Casimir bounds for spins 1/2 on a triangular prism

All 6 sites have spin s = 1/2. H = Σ J Sᵢ·Sⱼ over 9 bonds:
J = 3 on 1–4, 2–5, 3–6
J = 1 on 1–2, 1–3, 2–3, 4–5, 4–6, 5–6
Bound E₀, the lowest of its 64 energies, by splitting H into solvable pieces.

Bounds are rounded outwards (lower ones down, upper ones up). Gaps, the slack and its shares come from the printed numbers.

If H is a sum of pieces, E₀ is at least the sum of their lowest eigenvalues. S(A) sums the spins on the sites A, so S(A)² = Σ s(s+1) + 2Σ Sᵢ·Sⱼ. Two such spins of sizes a and b, coupled to c (written a ⊗ b → c), have S(A)·S(B) = [c(c+1) − a(a+1) − b(b+1)]/2. Images are under the 12 symmetries generated by (2 3)(5 6), (1 2)(4 5) and (1 4)(2 5)(3 6).

Minimizing each bond, E₀ ≥ −6×(1/2)×(1/2 + 1) − 3×3×(1/2)×(1/2 + 1) = −11.25. That would need S₁·S(2,3,4) = −3×0.75 = −2.25, below its minimum −1.25.

A star is a site with some of its neighbours. A linear program shares the couplings among stars:
  0.5 S₁·S(2,4) ≥ −0.5×(1/2)×(1 + 1) = −0.5 [12 images]
  S₁·S₄ ≥ −(1/2)×(1/2 + 1) = −0.75; likewise S₂·S₅ and S₃·S₆
Pairs in several pieces get their full J: 2×0.5 = 1 on 1–2; 1 + 4×0.5 = 3 on 1–4 (and pairs equivalent by symmetry). So E₀ ≥ −12×0.5 − 3×0.75 = −8.25. Triangles such as S(1,2,3)² gain nothing. Bicliques such as S(1,5)·S(2,4) gain nothing.

S(A)², S(B)² and S(A)·S(B) commute, so mixed pieces are solvable too, bonded or not:
  (2/5) S₁·S(2,3,4) + (1/15) S(2,3,4)² is least at 1/2 ⊗ 3/2 → 1: (2/5)×(−5/4) + (1/15)×(15/4) = −1/4 [6 images]
  −(2/15) S₁·S(5,6) + (1/30) S(5,6)² is least at 1/2 ⊗ 1 → 3/2: −(2/15)×(1/2) + (1/30)×2 = 0 [6 images]
  (11/5) S₁·S₄ ≥ −(11/5)×(1/2)×(1/2 + 1) = −33/20; likewise S₂·S₅ and S₃·S₆
Pairs in several pieces get their full J: 2×2/5 + 2/15 + 1/15 = 1 on 1–2; 11/5 + 2×2/5 = 3 on 1–4; 2×2/15 − 2×2/15 = 0 on 1–5 (and pairs equivalent by symmetry). Subtract the squares' s(s+1) terms, (8/5)×(3/4) = 6/5. So E₀ ≥ −6×1/4 − 3×33/20 − 6/5 = −153/20.

Any state's mean energy bounds E₀ from above. A collinear state with 2, 3, 4 down frustrates 2–3, 5–6 and gives −3×0.75 − 4×0.25 + 2×0.25 = −2.75. In a coupled state Sᵢ acts as gᵢS(A) (projection theorem), with g = 1 at first. Joining A to B adds the energy K times the product S(A)·S(B), where K = Σ J gᵢgⱼ over the bonds between them:
  S₁ with S₄, 1/2 ⊗ 1/2 → 0: product (0 − 0.75 − 0.75)/2 = −0.75, K = 3, energy −2.25.
  S₃ with S₆, 1/2 ⊗ 1/2 → 0: product (0 − 0.75 − 0.75)/2 = −0.75, K = 3, energy −2.25.
  S₂ with S₅, 1/2 ⊗ 1/2 → 0: product (0 − 0.75 − 0.75)/2 = −0.75, K = 3, energy −2.25.
So E₀ ≤ −3×2.25 = −6.75, with S = 0.

method | certified E₀ | relative gap to −7.10410
9 bonds | ≥ −11.2500 | 58%
+ 24 stars | ≥ −8.2500 | 16%
+ 2 triangles | ≥ −8.2500 | 16%
+ 3 bicliques | ≥ −8.2500 | 16%
15 pieces as above | ≥ −7.6500 | 7.7%
SDP, ⟨O†O⟩ ≥ 0 for O linear in the spins (3 moments, <0.1 s) | ≥ −9.0001 | 27%
SDP, O quadratic (11 moments, <0.1 s) | ≥ −7.10411 | <0.001%
collinear | ≤ −2.7500 | 61%
coupled | ≤ −6.7500 | 5.0%
diagonalization (blocks ≤ 9, <0.1 s) | −7.10411 to −7.10410 | 0

Uncertified ⟨Sᵢ·Sⱼ⟩, averaged over images, in the ground state (coupled state in brackets): −0.112 (0.000) on 1–2, −0.715 (−0.750) on 1–4. The last split's slack, −7.1041 + 7.65 = 0.5459, divides among its pieces by how far their means in that state (from unrounded correlations) exceed their minima:
piece | mean | minimum | share with images
2.2 S₁·S₄ | −1.5726 | −1.65 | 43%
0.4 S₁·S(2,3,4) + (1/15) S(2,3,4)² | −0.215 | −0.25 | 38%
−(2/15) S₁·S(5,6) + (1/30) S(5,6)² | 0.0174 | 0 | 19%

Diagonalization finds S = 0 for the ground state. It puts other total spins, led by 1, above −4.3395, so at least 2.7646 higher.